Quantum Max Cut on a graph with 11 vertices and 15 edges

On 11 qubits, hᵢⱼ = (1 − SWAPᵢⱼ)/2 projects on a singlet. Bound the top eigenvalue λ of Σ hᵢⱼ over the 15 edges 1–2, 2–3, 2–5, 2–6, 2–7, 3–4, 4–5, 4–6, 4–7, 4–8, 4–9, 4–10, 4–11, 8–9, 10–11.

Bounds are rounded outwards (lower ones down, upper ones up). Percentages come from the printed bounds, and the share of λ that the matching achieves is rounded down.

Any state's score bounds λ from below. A maximum cut, {1,3,5…11} | {2,4}, misses 8–9, 10–11, and scores 13/2 as a product state. Singlets on the matching 2–7, 3–4, 8–9, 10–11 leave 1/4 on the other edges, and score 4 + 11/4 = 6.75.

From above, a star of d edges has Σh ≤ (d+1)/2, so the positive parts of 2⟨h⟩ − 1 form a fractional matching. Its dual, yᵢ + yⱼ ≥ 1 with y = 1 on {2,4,9,10} (0 elsewhere), gives λ ≤ (15 + 4)/2 = 9.5.

Squares of Hermitian operators are nonnegative, and expand by h² = h and {hᵢⱼ, hᵢₖ} = (hᵢⱼ + hᵢₖ − hⱼₖ)/2. Images are under the 192 symmetries generated by (10 11), (8 9), (8 10)(9 11), (6 7), (5 6) and (3 5).
  (3 − (h₁,₂ + h₂,₃ + h₂,₅ + h₂,₆ + h₂,₇))² = 9 − 3(h₁,₂ + h₂,₃ + h₂,₅ + h₂,₆ + h₂,₇) − 0.5(h₁,₃ + h₁,₅ + h₁,₆ + h₁,₇ + h₃,₅ + h₃,₆ + h₃,₇ + h₅,₆ + h₅,₇ + h₆,₇), weight 10
  (5 − 2(h₃,₄ + h₄,₅ + h₄,₆ + h₄,₇))² = 25 − 10(h₃,₄ + h₄,₅ + h₄,₆ + h₄,₇) − 2(h₃,₅ + h₃,₆ + h₃,₇ + h₅,₆ + h₅,₇ + h₆,₇), weight 3
  (3 − 2(h₄,₈ + h₄,₉ + h₈,₉))² = 9 − 6(h₄,₈ + h₄,₉ + h₈,₉), weight 5, 2 images
The weighted sum is ≥ 0, with constant 10×9 + 3×25 + 2×5×9 = 255. Dropping non-edges, each coefficient of −h should reach 30:
  1–2: 10×3 = 30
  2–3, 2–5, 2–6, 2–7: 10×3 = 30
  3–4, 4–5, 4–6, 4–7: 3×10 = 30
  4–8, 4–9, 4–10, 4–11: 5×6 = 30
  8–9, 10–11: 5×6 = 30
So λ ≤ 255/30 = 8.5.

Diagonalization certifies 8.48252 ≤ λ ≤ 8.48253. Measured from the lower end, the stars are 12% off and these squares 0.21%. At level k of a hierarchy, a semidefinite program finds the best sum of squares of degree-k polynomials in Paulis or swaps:
  Pauli level 1 (13 moments): λ ≤ 12.7501, 50% off
  swap level 1 (83 moments): λ ≤ 8.48253, <0.001% off
  Pauli level 2 (83 moments, 0.1 s): λ ≤ 8.48253, <0.001% off
  swap level 1 plus products of two edges (140 moments, 0.2 s): λ ≤ 8.48253, <0.001% off

Total spin 11/2 scores 0. For each lower total spin S, the top eigenvalue, and its bound from swap level 1 with ⟨hS²⟩ = S(S+1)⟨h⟩ imposed:
  S = 9/2, irrep [10,1], dimension 11 − 1 = 10: x/2 ≈ 4.571, where x⁴ − 17x³ + 84x² − 116x + 44 = 0; bound 4.572
  S = 7/2, irrep [9,2], dimension 55 − 11 = 44: 7.466; bound 7.471
  S = 5/2, irrep [8,3], dimension 165 − 55 = 110: 7.972; bound 8.019
  S = 3/2, irrep [7,4], dimension 330 − 165 = 165: 8.483; bound 8.483
  S = 1/2, irrep [6,5], dimension 462 − 330 = 132: 8.000; bound 8.001
Only S = 3/2 has a bound reaching λ.

By the printed squares alone, the matching achieves 6.75/8.5 ≥ 79.4% of λ.